Two-electron density-matrix bounds for the aniline radical cation (C₆H₇N⁺), (9e, 9o)

The model geometry is planar C2v, with these bond lengths in Å: C1–N 1.33; C1–C2, C1–C6 1.43; C2–C3, C5–C6 1.37; C3–C4, C4–C5 1.40; N–H1, N–H2 1.01; C2–H3, C6–H7 1.08; C3–H4, C5–H6 1.08; C4–H5 1.08. Angles: C2–C1–N 120°, C3–C2–C1 120°, H1–N–C1 121°, H3–C2–C1 119°, H4–C3–C2 120°. H is the Coulomb Hamiltonian of 9 electrons in the 9 natural orbitals of a ²B₁ CASSCF/6-31G solution, with 20 inner orbitals (12 a₁, 8 b₂) kept full. This finite model is defined by its integrals in double precision, and its lower bounds say nothing about the continuum.

Orbitals (C2v labels; main atomic weights):
1 (a₁): σ(C1–N); N 2p 47%, C1 2p 33%
2 (b₁): π(C–N, C–C); N 2p 37%, C1 2p 35%
3 (b₁): π(C–C); C3/C5 2p 38%, C4 2p 25%, N 2p 24%
4 (a₂): π(C2–C3, C5–C6); C2/C6 2p 53%, C3/C5 2p 47%
5 (b₁): mixed π; C2/C6 2p 33%, C4 2p 33%, N 2p 22%
6 (a₂): π*(C2–C3, C5–C6); C3/C5 2p 53%, C2/C6 2p 47%
7 (b₁): π*(C–N, C–C); C3/C5 2p 36%, C4 2p 35%
8 (b₁): π*(C–N, C–C); C2/C6 2p 35%, C1 2p 33%
9 (a₁): σ*(C1–N); C1 2p 35%, N 2p 26%, C1 2s 21%

The determinant Φ with occupations |222210000⟩ and unpaired spins up lies at −285.3754 hartree. E is H's lowest doublet eigenvalue, in millihartree (mEh) from there, and −E will be called the correlation energy. How closely does each positivity condition bound E, and what does it forbid?

Energy bounds are rounded outwards (lower ones down, upper ones up). The gaps and percentages that follow come from the printed numbers, and are rounded down where marked ≥.

⟨H⟩ is linear in the one- and two-electron density matrices (the moments), so its minimum under conditions that every state obeys is a lower bound, here certified in interval arithmetic. The minimizing moments are called the optimum. With annihilators a, occupations n = a†a and their total N, ⟨B†B⟩ ≥ 0 for any linear combination B of monomials aa (D), a†a† (Q) or a†a (G). For aaa (T1) or a†aa (T2), the three-electron terms cancel in ⟨B†B + BB†⟩ ≥ 0. With S_z = S = 1/2, the sum rules are ⟨X(N↑ − 5)⟩ = ⟨X(N↓ − 4)⟩ = ⟨XS₊⟩ = 0 for X = 1 or a†a. They fix 10 ↑↑, 20 ↑↓ and 6 ↓↓ electron pairs, and 6, 20 and 10 hole pairs. The 1,455 distinct moments fill blocks of these sizes.
operators | A₁ | A₂ | B₁ | B₂
D, Q, ΔS_z = 0 | 33 | 8 | 20 | 20
D, Q, ΔS_z = ±1 | 12 | 4 | 10 | 10
G, ΔS_z = 0 | 66 | 16 | 40 | 40
G, ΔS_z = ±1 | 33 | 8 | 20 | 20
T1, ΔS_z = ±1/2 | 82 | 82 | 100 | 60
T1, ΔS_z = ±3/2 | 22 | 22 | 20 | 20
T2, ΔS_z = ±1/2 | 264 | 264 | 345 | 180
T2, ΔS_z = ±3/2 | 82 | 82 | 100 | 60

H couples Φ by V = 86 mEh to a function with occupations |221210100⟩ that lies Δ = 544 above it, so those two alone reach about Δ/2 − √(V² + Δ²/4) = −13. Full CI (2,308 ²B₁ functions) gives a state Ψ with the leading weights |222210000⟩ 0.854, |221210100⟩ 0.023, |222111000⟩ 0.022, |222012000⟩ 0.018, |221111100⟩ 0.0092, |221121000⟩ 0.0053 and occupations 1.979, 1.959, 1.924, 1.893, 1.011, 0.104, 0.072, 0.036, 0.021. Ψ proves E ≤ −123.053 and is numerically exact, so a lower bound's gap to that is its own slack. Among cheaper upper bounds, CISD (139 functions) gives −111.4, CISDT (571 functions) gives −117.6 and CISDTQ (1,345 functions) gives −122.66, with excitations counted by orbital occupations.

In the ladder, Pauli caps each spin orbital at one electron. An eigenvalue is the least value of a condition's mean square over B with coefficients of norm 1, and the last column has those below −10⁻⁵ of the next two conditions, at each optimum.
conditions | E ≥ | gap | gap over −E | seconds | eigenvalues
D | −6056 | 5932.947 | 4821% | 1.6 | Q −3.5, G −16
D+Pauli | −3989 | 3865.947 | 3142% | 2.1 | Q −1.0, G −6.5
DQ | −1006 | 882.947 | 718% | 2.1 | G −2.6, T1 −0.48
DG | −146.8 | 23.747 | 19% | 2.8 | Q −0.031, T1 −0.032
DQG | −140.26 | 17.207 | 14% | 2.9 | T1 −0.018, T2 −0.027
DQG+T1 | −128.23 | 5.177 | 4.2% | 6.1 | T2 −0.0052
DQG+T2 | −123.766 | 0.713 | 0.58% | 35 | T1 −0.00020
DQG+T1+T2 | −123.743 | 0.690 | 0.56% | 35 | –

D alone lets orbital 1 [σ(C1–N)] hold 4.33 electrons, and Pauli closes 35% of the D gap.

The D+Pauli optimum violates Q, for example on orbital 1 [σ(C1–N)]. For B = a†₁↑a†₁↓, B†B = (1−n₁↑)(1−n₁↓) = 1 − n₁↑ − n₁↓ + n₁↑n₁↓ has the mean 0.005 in Ψ, but −0.927 in that optimum. In all, Q closes 77% of the D+Pauli gap. Imposing this inequality alone gives E ≥ −3553, or 15% of the gain from Q.

The DQ optimum violates G, for example on orbitals 2 [π(C–N, C–C)], 5 [mixed π] and 6 [π*(C2–C3, C5–C6)]. Take B₁ = a†₅↓a₆↓ and B₂ = a†₂↓a₆↓.
rounded mean of | Ψ | DQ
B₁†B₁ = (1−n₅↓)n₆↓ = n₆↓ − n₅↓n₆↓ | 0.036 | 0.061
B₂†B₂ = (1−n₂↓)n₆↓ = n₆↓ − n₂↓n₆↓ | 0.004 | −0.094
B₁†B₂ = −n₆↓a†₂↓a₅↓ | 0.001 | −0.462
The last column's −0.094 for B₂ is already impossible, and the cross term makes it worse. For B = B₁ + B₂, ⟨B†B⟩ = 0.061 − 0.094 − 2×0.462 = −0.957, against 0.042 in Ψ. In all, G closes 98% of the DQ gap. Imposing this 2×2 block alone gains next to nothing. All of G on these 3 orbitals gives E ≥ −1004, or 0.2% of the gain from G.

The DG optimum violates Q, for example on orbitals 3 [π(C–C)], 4 [π(C2–C3, C5–C6)], 6 [π*(C2–C3, C5–C6)] and 7 [π*(C–N, C–C)]. Take B₁ = a†₄↑a†₆↑ and B₂ = a†₃↑a†₇↑.
rounded mean of | Ψ | DG
B₁†B₁ = (1−n₄↑)(1−n₆↑) = 1 − n₄↑ − n₆↑ + n₄↑n₆↑ | 0.011 | 0.004
B₂†B₂ = (1−n₃↑)(1−n₇↑) = 1 − n₃↑ − n₇↑ + n₃↑n₇↑ | 0.012 | 0.004
B₁†B₂ = a₆↑a₄↑a†₃↑a†₇↑ = a†₃↑a†₇↑a₆↑a₄↑ | −0.005 | −0.008
In the last column the cross term's size exceeds the Cauchy–Schwarz limit √(0.004×0.004) = 0.004. For B = B₁ + B₂, ⟨B†B⟩ = 0.004 + 0.004 − 2×0.008 = −0.008, against 0.013 in Ψ. In all, Q closes 28% of the DG gap. Imposing this 2×2 block alone gains next to nothing. All of Q on these 4 orbitals gains next to nothing.

The DQG optimum violates T1, for example on orbitals 2 [π(C–N, C–C)], 4 [π(C2–C3, C5–C6)] and 7, 8 [π*(C–N, C–C)]. Take B₁ = a₇↓a₄↓a₂↓ and B₂ = a₈↓a₄↓a₂↓ (braces are anticommutators).
rounded mean of | Ψ | DQG
{B₁†, B₁} = n₂↓n₄↓n₇↓ + (1−n₂↓)(1−n₄↓)(1−n₇↓) = 1 − n₂↓ − n₄↓ − n₇↓ + n₂↓n₄↓ + n₂↓n₇↓ + n₄↓n₇↓ | 0.0137 | 0.0073
{B₂†, B₂} = n₂↓n₄↓n₈↓ + (1−n₂↓)(1−n₄↓)(1−n₈↓) | 0.0045 | 0.0005
{B₁†, B₂} = [n₂↓n₄↓ − (1−n₂↓)(1−n₄↓)]a†₇↓a₈↓ = −(1 − n₂↓ − n₄↓)a†₇↓a₈↓ | −0.0012 | −0.0073
In the last column the cross term's size exceeds the Cauchy–Schwarz limit √(0.0073×0.0005) = 0.0019. For B = B₁ + B₂, ⟨B†B + BB†⟩ = 0.0073 + 0.0005 − 2×0.0073 = −0.0068, against 0.0158 in Ψ. In all, T1 closes 70% of the DQG gap. Imposing this 2×2 block alone gives E ≥ −140.24, or 0.2% of the gain from T1. All of T1 on these 4 orbitals gives E ≥ −140.22, or 0.3% of that gain.

The DQG optimum violates T2, for example on orbitals 4 [π(C2–C3, C5–C6)] and 7, 8 [π*(C–N, C–C)]. Take B₁ = a†₇↓a₈↑a₄↑ and B₂ = a†₈↓a₈↑a₄↑.
rounded mean of | Ψ | DQG
{B₁†, B₁} = n₄↑(1−n₇↓)n₈↑ + (1−n₄↑)n₇↓(1−n₈↑) = n₇↓ − n₄↑n₇↓ + n₄↑n₈↑ − n₇↓n₈↑ | 0.016 | 0.003
{B₂†, B₂} = n₄↑n₈↑(1−n₈↓) + (1−n₄↑)(1−n₈↑)n₈↓ | 0.015 | 0.001
{B₁†, B₂} = −[n₄↑n₈↑ − (1−n₄↑)(1−n₈↑)]a†₈↓a₇↓ = (1 − n₄↑ − n₈↑)a†₈↓a₇↓ | −0.004 | −0.007
In the last column the cross term's size exceeds the Cauchy–Schwarz limit √(0.003×0.001) = 0.002. For B = B₁ + B₂, ⟨B†B + BB†⟩ = 0.003 + 0.001 − 2×0.007 = −0.010, against 0.023 in Ψ. In all, T2 closes 96% of the DQG gap. Imposing this 2×2 block alone gives E ≥ −140.22, or 0.2% of the gain from T2. All of T2 on these 3 orbitals gives E ≥ −140.20, or 0.4% of that gain.

The DQG+T1 optimum violates T2, for example on orbitals 1 [σ(C1–N)], 7, 8 [π*(C–N, C–C)] and 9 [σ*(C1–N)]. Take B₁ = a†₈↑a₉↑a₁↑ and B₂ = a†₇↑a₉↑a₁↑.
rounded mean of | Ψ | DQG+T1
{B₁†, B₁} = n₁↑(1−n₈↑)n₉↑ + (1−n₁↑)n₈↑(1−n₉↑) = n₈↑ − n₁↑n₈↑ + n₁↑n₉↑ − n₈↑n₉↑ | 0.00091 | 0.00072
{B₂†, B₂} = n₁↑(1−n₇↑)n₉↑ + (1−n₁↑)n₇↑(1−n₉↑) | 0.00085 | 0.00031
{B₁†, B₂} = −[n₁↑n₉↑ − (1−n₁↑)(1−n₉↑)]a†₇↑a₈↑ = (1 − n₁↑ − n₉↑)a†₇↑a₈↑ | 0.00018 | 0.00082
In the last column the cross term's size exceeds the Cauchy–Schwarz limit √(0.00072×0.00031) = 0.00047. For B = B₁ − B₂, ⟨B†B + BB†⟩ = 0.00072 + 0.00031 − 2×0.00082 = −0.00061, against 0.00140 in Ψ. In all, T2 closes 87% of the DQG+T1 gap. Imposing this 2×2 block alone gains next to nothing. All of T2 on these 4 orbitals gains next to nothing.

The optima's moments, here and above, are uncertified. In this selection, n with no arrow counts both spins, and S is an orbital's spin.
rounded mean of | Ψ | DQG+T1+T2 | DQG+T1 | DQG | DQ
n₁ | 1.979 | 1.979 | 1.978 | 1.977 | 1.298
n₂ | 1.959 | 1.958 | 1.957 | 1.952 | 1.207
n₃ | 1.924 | 1.923 | 1.919 | 1.914 | 1.009
n₄ | 1.893 | 1.891 | 1.880 | 1.860 | 1.006
n₅ | 1.011 | 1.012 | 1.019 | 1.025 | 1.046
n₆ | 0.104 | 0.106 | 0.112 | 0.118 | 0.983
n₇ | 0.072 | 0.073 | 0.077 | 0.084 | 0.978
n₈ | 0.036 | 0.037 | 0.037 | 0.046 | 0.770
n₉ | 0.021 | 0.021 | 0.023 | 0.023 | 0.702
a†₆↑a†₆↓a₄↓a₄↑ | −0.135 | −0.135 | −0.134 | −0.131 | 0.283
a†₇↑a†₇↓a₃↓a₃↑ | −0.073 | −0.074 | −0.075 | −0.087 | −0.229
a†₉↑a†₉↓a₁↓a₁↑ | −0.068 | −0.069 | −0.070 | −0.072 | −0.057
S₅·S₇ | −0.013 | −0.013 | −0.015 | −0.018 | −0.056
S₄·S₅ | −0.012 | −0.012 | −0.010 | −0.003 | 0.154

So −123.743 ≤ E ≤ −123.053. CISD provably holds at least 111.4/140.26 ≥ 79.4% of the correlation energy by DQG, and 111.4/123.743 ≥ 90.0% by DQG+T1+T2.